Bounds on the lowest ²Σu⁺ and ⁴Σu⁺ levels of Be₄¹³⁺ (line with spacings R, 3R/2 and R, R = 0.8 bohr)

Three electrons move in the continuum around fixed nuclei: Be(1), Be(2), Be(3) and Be(4) lie on a line in that order, with spacings R, 3R/2 and R, where R = 0.8. In atomic units Ĥ = h₁ + h₂ + h₃ + 1/r₁₂ + 1/r₁₃ + 1/r₂₃, with h = −∇²/2 − 4/r_Be(1) − 4/r_Be(2) − 4/r_Be(3) − 4/r_Be(4). Energies omit the nuclear repulsion, 2·16/0.8 + 16/1.2 + 2·16/2 + 16/2.8 ≈ 75.048. The point group is D∞h, of whose rotations about the z axis only multiples of 45° are used to sort the states. In each of the sectors ²Σu⁺ (transforming like z) and ⁴Σu⁺, the levels are E₀ ≤ E₁ ≤ …, with each multiplet counted once. Enclose E₀.

Bounds are rounded outwards (lower ones and ρ down, upper ones up). Percentage gaps come from the printed numbers.

The simplest bound unites the centres. With the hydrogen-like g_A = −∇²/2 − 16/r_A, h = (1/4)g_Be(1) + (1/4)g_Be(2) + (1/4)g_Be(3) + (1/4)g_Be(4), so dropping the repulsion and filling each g's shells gives at least −288 for doublets (1s² 2s) and −192 for quartets (1s 2s 2p). The states of h below −6.2 are counted by the eigenvalues above 1 of its Birman–Schwinger kernel. Expanding that in 2024 Sturmians, with a bound on the rest, shows that eigenvalue number 24 is at most 0.989, so there are only 23: 5×σg + 4×σu + 3×πu + 2×πg + δg + δu. Gaussian orbitals |i⟩ approximate those, and 2×σg + πg + σu more allow for correlation. Bounds on their residuals prove h ≥ Σ eᵢ|i⟩⟨i| − 6.2(1 − P), where P projects on all 28. These are the main ones used below, with their radius about the centre of charge, their mean inverse distance from each kind of centre (which shows where they sit) and their e:

orbital | √⟨r²⟩ | ⟨1/r_Be(1)⟩ | ⟨1/r_Be(2)⟩ | e
1σg | 0.868 | 1.10 | 2.17 | −18.915
1σu | 0.954 | 1.24 | 2.10 | −18.532
2σg | 1.28 | 1.97 | 1.22 | −15.707
2σu | 1.28 | 1.94 | 1.44 | −15.259
1πu | 1.0 | 0.75 | 1.12 | −10.828
3σg | 0.95 | 0.84 | 1.47 | −10.251
1πg | 1.2 | 0.85 | 1.03 | −9.887
4σg | 1.3 | 0.84 | 0.98 | −8.747
1δg | 1.4 | 0.60 | 0.80 | −7.478

Without repulsion a configuration has its bare energy, the sum of its e. Bazley's projection restores part of the repulsion: by Cauchy–Schwarz, 1/r₁₂ is at least the operator that is (Q r₁₂ Q)⁻¹ on a set Q of orbital pairs and 0 elsewhere. One use of it is to split Ĥ into pairs, as half the sum of hᵢ + hⱼ + 2/rᵢⱼ. Each term is then above −36.136 (³Σu⁺) as a triplet and −36.178 (¹Σg⁺) as a singlet. That gives (3/4)(−36.136 − 36.178) ≥ −54.236 for doublets, which have on average 3/2 pairs of each kind, and (3/2)(−36.136) ≥ −54.204 for quartets, whose three pairs are all triplets. With the three projected repulsions kept together, a state with an electron outside P is only known to lie above the other two electrons' bound plus that electron's −6.2. That is a ceiling on the bounds, at −36.876 − 6.2 = −43.076 for doublets and −36.780 − 6.2 = −42.980 for quartets. With all pairs in Q, the sectors with the lowest bounds are:

sector | lowest configuration | bare | configurations | E₀ ≥
²Σu⁺ | (1σg)² 1σu | −18.915 − 18.915 − 18.532 = −56.362 | 561 | −53.200
²Σg⁺ | 1σg (1σu)² | −18.915 − 18.532 − 18.532 = −55.979 | 563 | −52.858
²Πu | (1σg)² 1πu | −18.915 − 18.915 − 10.828 = −48.658 | 708 | −45.916
²Πg | 1σg 1σu 1πu | −18.915 − 18.532 − 10.828 = −48.275 | 708 | −45.746
²Δg | (1σg)² 1δg | −18.915 − 18.915 − 7.478 = −45.308 | 437 | ceiling
⁴Σu⁺ | 1σg 1σu 2σg | −18.915 − 18.532 − 15.707 = −53.154 | 230 | −50.797
⁴Σg⁺ | 1σg 1σu 2σu | −18.915 − 18.532 − 15.259 = −52.706 | 212 | −50.313
⁴Πg | 1σg 1σu 1πu | −18.915 − 18.532 − 10.828 = −48.275 | 327 | −45.852
⁴Πu | 1σg 1σu 1πg | −18.915 − 18.532 − 9.887 = −47.334 | 327 | −45.006
⁴Δu | 1σg 1σu 1δg | −18.915 − 18.532 − 7.478 = −44.925 | 196 | ceiling

The next bare energies in ²Σu⁺ are 1σg 1σu 2σg at −53.154, (1σg)² 2σu at −53.089 and (1σu)² 2σu at −52.323. The next bare energies in ⁴Σu⁺ are 1σg 2σg 2σu at −49.881, 1σg 1σu 3σg at −47.698 and 1σg 1σu 4σg at −46.194. With Q limited to pairs of the lowest orbitals (50 s in all), the ceiling and the first two levels' bounds are:

orbitals | ²Σu⁺ ceiling | E₀ ≥ | E₁ ≥ | ⁴Σu⁺ ceiling | E₀ ≥ | E₁ ≥
2 | −43.128 | −53.459 | −52.537 | −43.029 | −52.537 | −49.883
3 | −43.091 | −53.399 | −52.151 | −43.000 | −51.105 | −49.185
4 | −43.089 | −53.324 | −50.661 | −42.990 | −50.884 | −47.779
7 | −43.087 | −53.280 | −50.627 | −42.988 | −50.852 | −47.737
11 | −43.081 | −53.250 | −50.609 | −42.983 | −50.837 | −47.722
23 | −43.080 | −53.234 | −50.581 | −42.982 | −50.817 | −47.691
26 | −43.078 | −53.210 | −50.576 | −42.982 | −50.814 | −47.689
28 | −43.076 | −53.200 | −50.555 | −42.980 | −50.797 | −47.665

For a normalized ψ of K symmetrized correlated Gaussians, λ = ⟨Ĥ⟩ is an upper bound and r = (Ĥ − λ)ψ is the residual. If λ < ρ ≤ E₁, then (Ĥ − E₀)(Ĥ − ρ) ≥ 0, which gives Temple's E₀ ≥ λ − ‖r‖²/(ρ − λ). Even with half its kinetic energy, h is certified to stay above −34. So with T the electrons' kinetic energy and any s > 0, Ĥ + c ≥ (T + s)/2 for c = 102 + s/2. Dividing the product by Ĥ + c discounts the residual's short wavelengths, and gives the weighted bound E₀ ≥ λ − μ(ρ + c)/(ρ − λ) for a certified μ ≥ 2⟨r|(T + s)⁻¹|r⟩. Both norms are rounded up far enough to cover the rounding of λ.

²Σu⁺ has ρ = −50.56, s = 20 and c = 112:

K | λ | ‖r‖² | μ | Temple's bound | weighted bound | seconds
2 | −50.071 | 198 | 2.66 | no bound | no bound | 0.2
4 | −51.455 | 194 | 1.55 | −268.3 | −157.860 | 0.5
8 | −52.116 | 159 | 1.02 | −154.4 | −92.392 | 1.1
16 | −52.646 | 137 | 0.514 | −118.4 | −67.786 | 2.5
32 | −52.858 | 93.1 | 0.194 | −93.4 | −58.045 | 6.9
64 | −52.942 | 61.3 | 0.0724 | −78.7 | −54.810 | 26
128 | −52.970 | 35.3 | 0.0197 | −67.7 | −53.473 | 96

In the last row ρ − λ = 2.410, so the weighted bound subtracts 0.0197·61.44/2.410 ≤ 0.503.

⁴Σu⁺ has ρ = −47.67, s = 20 and c = 112:

K | λ | ‖r‖² | μ | Temple's bound | weighted bound | seconds
2 | −47.620 | 240 | 3.53 | no bound | no bound | 0.2
4 | −49.355 | 224 | 1.50 | −182.3 | −106.623 | 0.5
8 | −50.046 | 184 | 1.01 | −127.5 | −77.392 | 1.0
16 | −50.498 | 149 | 0.401 | −103.2 | −59.620 | 2.7
32 | −50.659 | 91.1 | 0.132 | −81.2 | −53.500 | 7.5
64 | −50.711 | 49.7 | 0.0356 | −67.1 | −51.465 | 25
128 | −50.724 | 24.6 | 0.00726 | −58.78 | −50.877 | 95

In the last row ρ − λ = 3.054, so the weighted bound subtracts 0.00726·64.33/3.054 ≤ 0.153.

Here are the lower bounds together. In brackets is each one's gap to the best upper bound, relative to the ionization energy (the ion's ground energy, from a separate trial function, less this level's upper bound: −36.850 + 52.970 = 16.120 for ²Σu⁺) and the mean electron repulsion (2.371 for ⁴Σu⁺).

method | ²Σu⁺ | ⁴Σu⁺
united centres | −288 (1458%) | −192 (5958%)
bare | −56.362 (21%) | −53.154 (102%)
pairs | −54.236 (7.9%) | −54.204 (147%)
Bazley, 28 orbitals | −53.200 (1.4%) | −50.797 (3.1%)
Temple | −67.7 (91%) | −58.78 (340%)
weighted | −53.473 (3.1%) | −50.877 (6.5%)
E₀ ∈ | [−53.200, −52.970] | [−50.797, −50.724]

⁴Σu⁺ − ²Σu⁺ is in [2.173, 2.476], and the first row whose bound on ⁴Σu⁺ proves that order is "Bazley, 28 orbitals". Adding at least 75.047 for the centres puts ²Σu⁺ above 21.847, at least 45.847 above separated ground-state Be³⁺ + Be³⁺ + Be³⁺ + Be⁴⁺ (−8 − 8 − 8 = −24). Adding at least 75.047 for the centres puts ⁴Σu⁺ above 24.250, at least 48.250 above separated ground-state Be³⁺ + Be³⁺ + Be³⁺ + Be⁴⁺. The lowest doublet is ²Σu⁺, as the same methods give ²Σg⁺ ≥ −52.858, ²Πu ≥ −45.916, ²Πg ≥ −45.746 and at least −43.076 in every other sector. The lowest quartet is ⁴Σu⁺, as the same methods give ⁴Σg⁺ ≥ −50.313, ⁴Πg ≥ −45.852, ⁴Πu ≥ −45.006 and at least −42.980 in every other sector. The last trial functions have these means, which are not bounds (Σ runs over the electrons or their pairs, and equivalent centres are averaged):

state | kinetic energy | r₁₂ | Σ1/rᵢⱼ | Σ1/r_Be(1) | Σ1/r_Be(2)
²Σu⁺ | 21.363 | 1.39 | 3.148 | 3.802 | 5.883
⁴Σu⁺ | 24.804 | 1.57 | 2.371 | 4.419 | 5.319